Temple and Lehmann bounds for the Morse potential in the p wave

In the continuum in three dimensions, H = −∇² + V(r) (ħ = 1, mass ½), with V(r) = 80(5e^(−2r) − 2e^(−r)). Bound the lowest level E with ℓ = 1, using N-term polynomials in r times r² e^(−r) or in r² times r² e^(−0.3r²) as reduced radial functions. Errors are relative to the binding energy.

Bounds are rounded outwards (lower ones down, upper ones up), and Temple's parameter ρ is rounded down. Errors and the gap come from the printed numbers.

Temple's bound, E ≥ ⟨H⟩ − σ²/(ρ − ⟨H⟩) with σ² = ⟨H²⟩ − ⟨H⟩², follows from (H − E)(H − ρ) ≥ 0. It needs a ρ above ⟨H⟩ and no higher than the rest of this sector's spectrum. Interval arithmetic shows V + 2/r² ≥ −0.204 + 0.2178/sinh²(0.33r) − 21.317175 sech²(0.33r). That Pöschl–Teller potential, a constant plus α²s(s − 1)/sinh²(αr) − α²b(b + 1) sech²(αr) with α = 0.33, s = 2 and b = 13.5, adds −α²(b − s − 2n)² to that constant for n nodes. It therefore has its second level at −0.204 − (0.33·9.5)² ≈ −10.032, so take ρ = −10.1. For reference, node counting gives −11.5613 < E < −11.5612. The tables give the N-term Ritz upper bound, that state's variance and Temple bound, and Lehmann's lower bound. Brackets give errors from the middle of the node count's interval.

For u = r² e^(−r), Hu/u = 4/r − 1 − 160e^(−r) + 400e^(−2r). ⟨1/r⟩ = 1/2 = 0.5, ⟨e^(−r)⟩ = 32/243 ≈ 0.13168724 and ⟨e^(−2r)⟩ = 1/32 = 0.03125, so ⟨H⟩ ≈ −7.56996. The square is 16/r² − 8/r + 1 − 1280e^(−r)/r + 320e^(−r) + 3200e^(−2r)/r + 24800e^(−2r) − 128000e^(−3r) + 160000e^(−4r), so ⟨H²⟩ ≈ 5.33 − 4.00 + 1.00 − 126.42 + 42.14 + 100.00 + 775.00 − 1310.72 + 658.44 ≈ 140.77 and σ² ≈ 83.47. As ⟨H⟩ isn't below ρ, there is no lower bound yet.
With u normalized and ru added, the matrices of 1, H and H² are S ≈ [[1, 2.5], [2.5, 7.5]], H ≈ [[−7.56996, −17.9916], [−17.9916, −43.2957]] and G ≈ [[140.77, 205.637], [205.637, 406.918]]. From the unrounded entries, Ritz's equation is λ² + 8.08992λ + 3.23923 ≈ 0.
N | Ritz | its σ² | its Temple bound | Lehmann
1 | −7.5 (35%) | 83.5 | none | none
2 | −7.6 (34%) | 113 | none | none
3 | −8.9 (23%) | 32.9 | none | none
4 | −10.224394 (12%) | 18.1223971 | −156 (1250%) | −155 (1240%)
6 | −10.78 (6.8%) | 39.94 | −69.6 (502%) | −47.2 (308%)
8 | −11.07 (4.2%) | 10.4 | −21.8 (89%) | −17.5 (51%)
At N = 8 (80 ms), the Ritz state's innermost 1% of probability carries 51% of σ², and its outermost 1% carries 16%.

For u = r² e^(−0.3r²), Hu/u = 3 − 0.36r² − 160e^(−r) + 400e^(−2r). ⟨r²⟩ = 25/6 ≈ 4.166667, ⟨e^(−r)⟩ ≈ 0.1721234 and ⟨e^(−2r)⟩ ≈ 0.04047269, so ⟨H⟩ ≈ −9.85067. The square is 9 − 2.16r² + 0.1296r⁴ − 960e^(−r) + 115.2r²e^(−r) + 28000e^(−2r) − 288r²e^(−2r) − 128000e^(−3r) + 160000e^(−4r), so ⟨H²⟩ ≈ 9.000 − 9.000 + 3.150 − 165.238 + 56.335 + 1133.235 − 22.997 − 1551.343 + 699.679 ≈ 152.82 and σ² ≈ 55.78. As ⟨H⟩ isn't below ρ, there is no lower bound yet.
Adding r²u gives S ≈ [[1, 4.16667], [4.16667, 24.3056]], H ≈ [[−9.85067, −42.5528], [−42.5528, −206.795]] and G ≈ [[152.82, 477.654], [477.654, 2044.76]]. From the unrounded entries, Ritz's equation is λ² + 13.1924λ + 32.5911 ≈ 0.
N | Ritz | its σ² | its Temple bound | Lehmann
1 | −9.8 (15%) | 55.8 | none | none
2 | −9.9 (14%) | 44.0 | none | none
3 | −10.611 (8.2%) | 16.75 | −43.4 (275%) | −33.9 (193%)
4 | −11.156 (3.5%) | 6.05 | −16.9 (46%) | −15.5 (34%)
6 | −11.504 (0.50%) | 2.10 | −13.0 (12%) | −12.8 (11%)
8 | −11.521 (0.35%) | 2.44 | −13.3 (15%) | −12.7 (9.8%)
At N = 8 (2.3 s), the Ritz state's innermost 1% of probability carries 80% of σ², and its outermost 1% carries 2%. The node count's ρ = −5.73 would take Lehmann's bound to −11.625 (0.55%).

With ρ = −10.1, the tables give at best −12.7 ≤ E ≤ −11.521, a gap of 10%.